A gap from dropping squares of the density: one C–H σ bond and one C–N π bond of thiazole

Thiazole (C₃H₃NS, SMILES c1cscn1, with its heavy atoms numbered from the left). Bond lengths in Å: C4–N 1.28; C4–H8 1.07. We keep 4 electrons in 4 localized RHF/6-31G* orbitals, and freeze the other 40. Filled in the mean field: 1 = σ(C4–H8), 2 = π(C4–N). Empty: 3 = π*(C4–N), 4 = σ*(C4–H8).
H = Σ h_pq E_pq + ½ Σ (pq|rs) (E_pq E_rs − δ_qr E_ps), where E_pq = a†_p↑ a_q↑ + a†_p↓ a_q↓. It is defined by these rounded integrals, in millihartree, with h_pq = h_qp and (pq|rs) = (qp|rs) = (rs|pq). Any others are small, and are set to zero.
h11 = −2149, h22 = −1656, h33 = −1336, h44 = −1194, h14 = −145, h23 = −123
(11|11) = 714, (11|22) = 351, (11|33) = 400, (11|44) = 654, (22|22) = 489, (22|33) = 461, (22|44) = 349, (33|33) = 475, (33|44) = 394, (44|44) = 655
(12|12) = 14, (13|13) = 28, (14|14) = 156, (23|23) = 127, (24|24) = 9, (34|34) = 19
(11|14) = 16, (11|23) = 96, (22|14) = 69, (22|23) = −50, (33|14) = 88, (33|23) = −7, (44|14) = −8, (44|23) = 89
(12|13) = 19, (12|24) = 9, (12|34) = 14, (13|24) = 13, (13|34) = 20, (14|23) = 32, (24|34) = 12

The aim is a proved window on the lowest singlet level of one symmetry, with a gap that comes from an operator below H whose levels can be written down. The exact low levels and their states were computed first, by diagonalization. No proof relies on them, but they were used to pose the problem, and help to choose the symmetry, where to start, which bounds to try or keep and when to stop. A ket such as |2ud0⟩ is the normalized, spin-adapted configuration with those occupations n1, n2, …, where u and d are single electrons that raise and lower the running spin by ½ (Condon–Shortley phases, creators in orbital order). Numbers are shown rounded, so 0.00 need not be exactly zero, and bounds are rounded outwards. Any number whose inputs aren't all shown comes from unrounded values, and a list of the lowest or largest may stop within a tie.

Setting up
Every term of H conserves the parity of n2 + n3. E₁ ≤ E₂ ≤ … are the levels of H on the 12 singlet configurations of 4 electrons with n2 + n3 even.
Measure energies from ⟨2200|H|2200⟩ = 2h11 + 2h22 + (11|11) + (22|22) + 4(11|22) − 2(12|12) = −2·2149 − 2·1656 + 714 + 489 + 4·351 − 2·14 = −5031. The mean field of |2200⟩, F_pq = h_pq + Σ_r n_r [(pq|rr) − ½(pr|rq)], has F11 = −747, F22 = −479, F33 = 231 and F44 = 647.
The lowest diagonal energies:
  |2200⟩ at 0
  ⟨2ud0|H|2ud0⟩ = F33 − F22 − (22|33) + 2(23|23) = 231 + 479 − 461 + 2·127 = 503 (π → π*)
  ⟨2020|H|2020⟩ = 2F33 − 2F22 + (22|22) + (33|33) − 4(22|33) + 2(23|23) = 2·231 + 2·479 + 489 + 475 − 4·461 + 2·127 = 794 (π² → π*²)
  ⟨u20d|H|u20d⟩ = F44 − F11 − (11|44) + 2(14|14) = 647 + 747 − 654 + 2·156 = 1052 (σ → σ*)
  |udud⟩ at 1178, |uudd⟩ at 1432

A trial state for E₁
Let ψ be the normalized lowest state in a trial space of selected configurations, with the mean μ (an upper bound), the residual r = (H − μ)ψ and the variance σ² = |r|². Select |2200⟩. Then μ = 0.0 and σ² = 44400. Adding a configuration f, with residual r and Δ = H_ff − μ, should lower μ by the second-order gain √(Δ²/4 + r²) − Δ/2 ≈ r²/Δ. Each addition cancels its share of σ², but brings new residuals.
Candidates to add:
  |2020⟩: r = 127, Δ = 794, gain 20, share 36%
  |uudd⟩: r = 33, Δ = 1432, gain 0.76, share 2%
  |udud⟩: r = −45, Δ = 1178, gain 1.7, share 5%
  |0202⟩ (σ² → σ*²): r = 156, Δ = 1853, gain 13, share 55%
Add |2020⟩ and |0202⟩, the best two of these for μ. Then μ = −32.4 and σ² = 4140. If the first level is E and the second is at least β > μ, then ⟨(H − E)(H − β)⟩ ≥ 0 gives Temple's bound E ≥ μ − σ²/(β − μ), whose last term is the loss.

Dropping every square
For any occupations ν, put ρ_pp = n_p − ν_p and, for p < q, ρ_pq = E_pq + E_qp. With a and b running over these pairs, H = c + Σ u_a ρ_a + W, where W = ½ Σ (a|b) ρ_a ρ_b and u_pq = h_pq + Σ_r [ν_r (pq|rr) − ½(pr|rq)]. Any part of W with a positive definite matrix is a sum of squares and can be dropped, as in Onsager's argument.
Take ν from |2200⟩, so that u_pq = F_pq + ½ Σ_r (ν_r − 1)(pr|rq):
  u11 = −747 + ½(714 + 14 − 28 − 156) = −475
  u22 = −479 + ½(14 + 489 − 127 − 9) = −295.5
  u33 = 231 + ½(28 + 127 − 475 − 19) = 61.5
  u44 = 647 + ½(156 + 9 − 19 − 655) = 392.5
  u14 = 6.5, u23 = −18
There W has the mean ½ Σ (pq|pq)⟨ρ_pq²⟩ = 28 + 156 + 127 + 9 = 320, so c = −320. The matrix (a|b) is positive definite, by an exact check, so W ≥ 0. That leaves the one-electron operator 1221 + Σ u_pq E_pq. Rotating the orbitals within each symmetry to diagonalize u turns its diagonal into −475.0, −296.4, 62.4 and 392.5. The lowest fillings in this sector:
  2200, one singlet: 1221 − 2·475.05 − 2·296.4 = −321.9
  2110, one singlet: −321.9 + 296.4 + 62.4 = 36.9
  2020, one singlet: −321.9 + 2·296.4 + 2·62.4 = 395.7
So E₁ ≥ −322 and E₂ ≥ 36. With β = 36, E₁ ≥ −32.4 − 4140/68.4 = −93.

Keeping squares within bonds
To keep more, split the orbitals into pieces, and keep back from W some squares within single pieces. Borrow ½ε ρ_pq² for each pair across pieces, with ε the least whole number that makes the rest positive definite given Σ ρ_pp = 0. For such a pair u ρ_pq − ½ε ρ_pq² ≥ −(|u| + ε) m, where m can be n_p + n_q, 2 or 4 − n_p − n_q, and we take these for ν_p + ν_q below, at and above 2. What remains is a sum of independent pieces, whose levels add.
The pieces are (1,4) and (2,3). With nothing kept, ε = 0 and level 2 is β = 37, with the second singlet of (2,3). Each round scans a grid of multiples for each square, and a grid of changes to all of them at once. Each row is the best of one scan.
Changing these multiples of squares, with any others as they were (a negative one is borrowed):
  50(ρ14 − 0.1(ρ44 − ρ11))²: ε = 0, β = 131
  30(ρ23 + 0.2(ρ33 − ρ22))²: ε = 0, β = 160
  −100(ρ11 + ρ44)²: ε = 0, β = 37
  25(ρ14 − 0.1(ρ44 − ρ11))², 25(ρ23 + 0.2(ρ33 − ρ22))² and −50(ρ11 + ρ44)²: ε = 0, β = 189
Keep 25(ρ14 − 0.1(ρ44 − ρ11))², 25(ρ23 + 0.2(ρ33 − ρ22))² and −50(ρ11 + ρ44)². Level 2 then has the second singlet of (2,3).
Changing these multiples of squares:
  35(ρ14 − 0.1(ρ44 − ρ11))²: ε = 0, β = 208
  30(ρ23 + 0.2(ρ33 − ρ22))²: ε = 0, β = 209
  −75(ρ11 + ρ44)²: ε = 0, β = 189
  30(ρ14 − 0.1(ρ44 − ρ11))², 30(ρ23 + 0.2(ρ33 − ρ22))² and −75(ρ11 + ρ44)²: ε = 0, β = 203
Keep 30(ρ23 + 0.2(ρ33 − ρ22))². Level 2 then has the second singlet of (2,3). Another round finds nothing worth keeping.
Keeping 25(ρ14 − 0.1(ρ44 − ρ11))² + 30(ρ23 + 0.2(ρ33 − ρ22))² − 50(ρ11 + ρ44)², an exact check allows ε = 0. The pairs across pieces take c to −320 and the u_pp to −475, −295.5, 61.5 and 392.5. Each piece's levels, for 0, 1, 2, … electrons:
  (1,4): 751; 450, 1320; singlets 49, 968, 1791 and triplet 868.5; 368, 1237; 586
  (2,3): 596; 327, 693; singlets 55, 480, 800 and triplet 362; 93, 459; 128
The lowest sums that can be a singlet:
  nothing excited: −320 + 48.56 + 54.86 = −216.6
  the second singlet of (2,3): −320 + 48.6 + 480.1 = 208.7
  one electron in (1,4) and three electrons in (2,3): −320 + 450.2 + 92.6 = 222.8
So E₁ ≥ −217 and E₂ ≥ 208. With β = 208, E₁ ≥ −32.4 − 4140/240 = −49.7.
Keeping the Coulomb terms was also tried, and gives β = −11.5 in the best try (computed), so it isn't used. Treating the lowest few configurations exactly was also tried, and gives β = 467 in the best try (computed), but the simpler bounds above are kept.

Improving the trial state for E₁
Candidates to add:
  |uudd⟩ (σ π → π* σ*): r = 0.985·32.9 − 0.151·55.4 − 0.082·55 = 19.5, Δ = 1464, gain 0.26, share 9%
  |udud⟩: r = −0.985·45 + 0.15·4 + 0.082·4 = −43.4, Δ = 1210, gain 1.55, share 45%
  |0220⟩ (σ² → π*²): r = 0.985·28 − 0.15·14 − 0.082·19 = 24, Δ = 1633, gain 0.35, share 14%
  |0022⟩ (σ² π² → π*² σ*²): r = −0.15·156 − 0.082·127 = −34, Δ = 2671, gain 0.43, share 28%
Add |udud⟩, |0220⟩ and |0022⟩, the best three of these for the window. Then μ = −34.82 and σ² = 346. So E₁ ≥ −34.82 − 346/243 = −36.25.

Result
So E₁ lies in [−36.25, −34.82], a window of 1.43. Diagonalization gives E₁ = −35.176 and E₂ = 473 (computed).
Temple's loss with each β, for the states with σ² = 4140 and 346:
  no squares kept, β = 36: 61 and 4.9
  squares within bonds, β = 208: 17 and 1.4
  the exact E₂, β = 473: 8.2 and 0.68

A second case: one C–N π bond and two lone pairs of thiazole with its C4–H8 bond stretched to 2.10 Å

Thiazole (C₃H₃NS, SMILES c1cscn1, with its heavy atoms numbered from the left), with its C4–H8 bond stretched from 1.07 to 2.10 Å. Bond lengths in Å: C4–N 1.28. We keep 6 electrons in 4 localized RHF/6-31G orbitals, and freeze the other 38. Filled in the mean field: 1 = sp(N), 2 = π(C4–N), 3 = p(S). Empty: 4 = π*(C4–N).
Now H has these integrals:
h11 = −2583, h22 = −2368, h33 = −1726, h44 = −1940, h23 = −22, h24 = 253, h34 = −143
(11|11) = 732, (11|22) = 477, (11|33) = 195, (11|44) = 435, (22|22) = 486, (22|33) = 238, (22|44) = 463, (33|33) = 429, (33|44) = 275, (44|44) = 478
(12|12) = 36, (13|13) = 2, (14|14) = 32, (23|23) = 12, (24|24) = 134, (34|34) = 36
(11|23) = −24, (11|24) = −146, (11|34) = 57, (22|23) = 2, (22|24) = −51, (22|34) = 61, (33|23) = 8, (33|24) = 31, (33|34) = −52, (44|23) = 14, (44|24) = −5, (44|34) = 55
(12|13) = −6, (12|14) = −32, (13|14) = 6, (23|24) = 35, (23|34) = 5

The aim is a proved window on the lowest singlet level of one symmetry, with a gap that comes from an operator below H whose levels can be written down. Again the exact levels and states were used to pose the problem, and help to choose the symmetry, where to start, which bounds to try or keep and when to stop.

Setting up
Every term of H conserves the parity of n1. E₁ ≤ E₂ ≤ … are the levels of H on the 7 singlet configurations of 6 electrons with n1 even.
Measure energies from ⟨2220|H|2220⟩ = 2h11 + 2h22 + 2h33 + (11|11) + (22|22) + (33|33) + 4(11|22) + 4(11|33) + 4(22|33) − 2(12|12) − 2(13|13) − 2(23|23) = −2·2583 − 2·2368 − 2·1726 + 732 + 486 + 429 + 4·477 + 4·195 + 4·238 − 2·36 − 2·2 − 2·12 = −8167. The mean field of |2220⟩ has F11 = −545, F22 = −500, F33 = −445, F44 = 204 and F23 = −54, with the rest at most 1 in size.
The lowest diagonal energies:
  |2220⟩ at 0
  ⟨22ud|H|22ud⟩ = F44 − F33 − (33|44) + 2(34|34) = 204 + 445 − 275 + 2·36 = 446 (p(S) → π*)
  ⟨2u2d|H|2u2d⟩ = F44 − F22 − (22|44) + 2(24|24) = 204 + 500 − 463 + 2·134 = 509 (π → π*)
  |2ud2⟩ at 775, |2022⟩ at 788

A trial state for E₁
Select |2220⟩. Then μ = 0.0 and σ² = 20280.
Candidates to add:
  |2202⟩: r = 36, Δ = 1177, gain 1.1, share 6%
  |2022⟩ (π² → π*²): r = 134, Δ = 788, gain 22, share 89%
  |0222⟩: r = 32, Δ = 1032, gain 0.99, share 5%
Add |2022⟩, the best one of these for μ. Then μ = −22.16 and σ² = 2030. Instead, |2202⟩ gives μ = −1.1, σ² = 18900; |0222⟩ gives μ = −1.0, σ² = 18900.

Dropping every square
Take ν from |2220⟩, so that u_pq = F_pq + ½ Σ_r (ν_r − 1)(pr|rq):
  u11 = −545 + ½(732 + 36 + 2 − 32) = −176
  u22 = −500 + ½(36 + 486 + 12 − 134) = −300
  u33 = −445 + ½(2 + 12 + 429 − 36) = −241.5
  u44 = 204 + ½(32 + 134 + 36 − 478) = 66
  u24 = −1 + ½(−32 − 51 + 5 + 5) = −37.5
  u34 = 0 + ½(6 + 35 − 52 − 55) = −33
  u23 = −52
There W has the mean ½ Σ (pq|pq)⟨ρ_pq²⟩ = 32 + 134 + 36 = 202, so c = −202. The matrix (a|b) is positive definite, by an exact check, so W ≥ 0. That leaves the one-electron operator 1233 + Σ u_pq E_pq. Rotating the orbitals within each symmetry to diagonalize u turns its diagonal into −176.0, −336.4, −211.4 and 72.3. The lowest fillings in this sector:
  2220, one singlet: 1233 − 2·176.0 − 2·336.4 − 2·211.4 = −214.6
  2211, one singlet: −214.6 + 211.4 + 72.3 = 69.1
  2121, one singlet: −214.6 + 336.4 + 72.3 = 194.1
So E₁ ≥ −215 and E₂ ≥ 69. With β = 69, E₁ ≥ −22.16 − 2030/91.2 = −44.5.

Keeping the Coulomb terms
For a diagonal bound, keep back C = ½κ Σ (pp|qq) ρ_pp ρ_qq − ½η Σ ρ_pp² from W, and borrow ½ε ρ_pq² for each p < q, with ε large enough that the rest is positive definite given Σ ρ_pp = 0. Since ρ_pq is at most m = 2 − |n_p + n_q − 2| in size, H is at least the diagonal B = c + Σ u_pp ρ_pp + C − Σ |u_pq| m − ½ε Σ m². Scan 21 pairs of κ and η. With β for level 2 of B, these rows have the best pair and some others:
  κ = 0 and η = 0: ε = 0, β = −50
  κ = 0.5 and η = 0: ε = 40.5, β = −148.5
  κ = 0.8 and η = 0: ε = 273, β = −1226
  κ = 1 and η = 5: ε = 4501.5, β = −26602
  κ = 1 and η = 10: ε = 2194.5, β = −12780
  κ = 1 and η = 20: ε = 1042, β = −5905
  κ = 1 and η = 40: ε = 467.5, β = −2538
With κ = 0 and η = 0, an exact check allows ε = 0, and B is lowest in this sector for these occupations:
  2220, one singlet: −202 + 0 + 0 − 141 + 0 = −343
  2211, one singlet: −202 + 307.5 + 0 − 155.5 + 0 = −50
  2121, one singlet: −202 + 366 + 0 − 160 + 0 = 4
So E₁ ≥ −343 and E₂ ≥ −50. With β = −50, which isn't above μ, there's no bound yet.

Giving the squares back to the lowest configurations
On |2220⟩, |22ud⟩, |2u2d⟩ and |2202⟩, B is −343, −50, 4 and 243, whereas H_ff is 0, 446, 509 and 1177. On the rest, B ≥ 281. Of four such sets of lowest configurations that were tried, this one best combines a wide gap with a small matrix.
Let i and j run over a model space, and on the span of the other configurations let H be at least a diagonal matrix with entries b_f > e. Completing the square in their amplitudes folds them into the effective Hamiltonian M_ij = H_ij − Σ_f H_if H_fj/(b_f − e) (Löwdin's partitioning). As H − e has no more negative eigenvalues than M − e, and M falls as e rises, level k is at least the lesser of e and M's k-th eigenvalue.
Fold into |2220⟩, |22ud⟩, |2u2d⟩ and |2202⟩, with b_f = B_f and e = 270. This e is a round value near the best one, which was found numerically. The largest terms:
  |2ud2⟩: couplings 0, 42, 41, −48; H_ff = 775, b_f − e = 27
  |2022⟩: couplings 134, −49, 64, 12; H_ff = 788, b_f − e = 81
  |0222⟩: couplings 32, −8.5, 45, 2; H_ff = 1032, b_f − e = 12
Then:
  M11 = 0 − 134²/81 − 32²/12 = −307
  M22 = 446 − 42²/27 − 49.5²/81 − 8.5²/12 = 344
  M33 = 509 − 45.3²/12 − 41²/27 − 63.6²/81 = 226
  M44 = 1177 − 48.1²/27 − 12²/81 − 2²/12 = 1089
  M13 = −1 − 32·45/12 − 134·64/81 = −227
M's lower triangle:
  |2220⟩: −307
  |22ud⟩: 105, 344.4
  |2u2d⟩: −227, 47, 226
  |2202⟩: 11, 235, 49, 1089
Its eigenvalues are −408, 291, 309 and 1161. So E₂ ≥ 270. With β = 270, E₁ ≥ −22.16 − 2030/292 = −29.2.
Keeping squares within bonds was also tried, and gives β = −3 (computed), so it isn't used.

Improving the trial state for E₁
Candidates to add:
  |22ud⟩: r = 0.163·49.5 = 8.1, Δ = 468, gain 0.14, share 3%
  |2202⟩ (p(S)² → π*²): r = 0.9866·36 − 0.163·12 = 33.56, Δ = 1199, gain 0.94, share 55%
  |2u2d⟩: r = −0.163·64 − 0.987·1.4 = −11.8, Δ = 531, gain 0.26, share 7%
  |0222⟩ (sp(N)² → π*²): r = 0.987·32 − 0.163·36 = 25.7, Δ = 1054, gain 0.63, share 32.5%
Add |2202⟩ and |0222⟩, the best two of these for the window. Then μ = −23.73 and σ² = 230. So E₁ ≥ −23.727 − 230/293.7 = −24.52. From here, aim for a window of at most 0.5 on E₁.
Candidates to add:
  |22ud⟩: r = 3.97, Δ = 470, gain 0.0335, share 7%
  |2u2d⟩: r = −12.6, Δ = 533, gain 0.30, share 69%
  |2ud2⟩ (π p(S) → π*²): r = 7.52, Δ = 799, gain 0.071, share 25%
Add |2u2d⟩, the best one of these for the window. Then μ = −24.027 and σ² = 98.5. So E₁ ≥ −24.0266 − 98.5/294 = −24.362. Instead, |22ud⟩ gives μ = −23.762, σ² = 218.7, E₁ ≥ −24.507; |2ud2⟩ gives μ = −23.798, σ² = 180.8, E₁ ≥ −24.414.

Result
So E₁ lies in [−24.362, −24.026], a window of 0.336. Diagonalization gives E₁ = −24.1665 and E₂ = 387 (computed).
Temple's loss with each β, for the states with σ² = 2032 and 98.5:
  no squares kept, β = 69: 22 and 1.1
  Coulomb terms, β = −50: no bound
  folding, β = 270: 7.0 and 0.34
  the exact E₂, β = 387: 5.0 and 0.24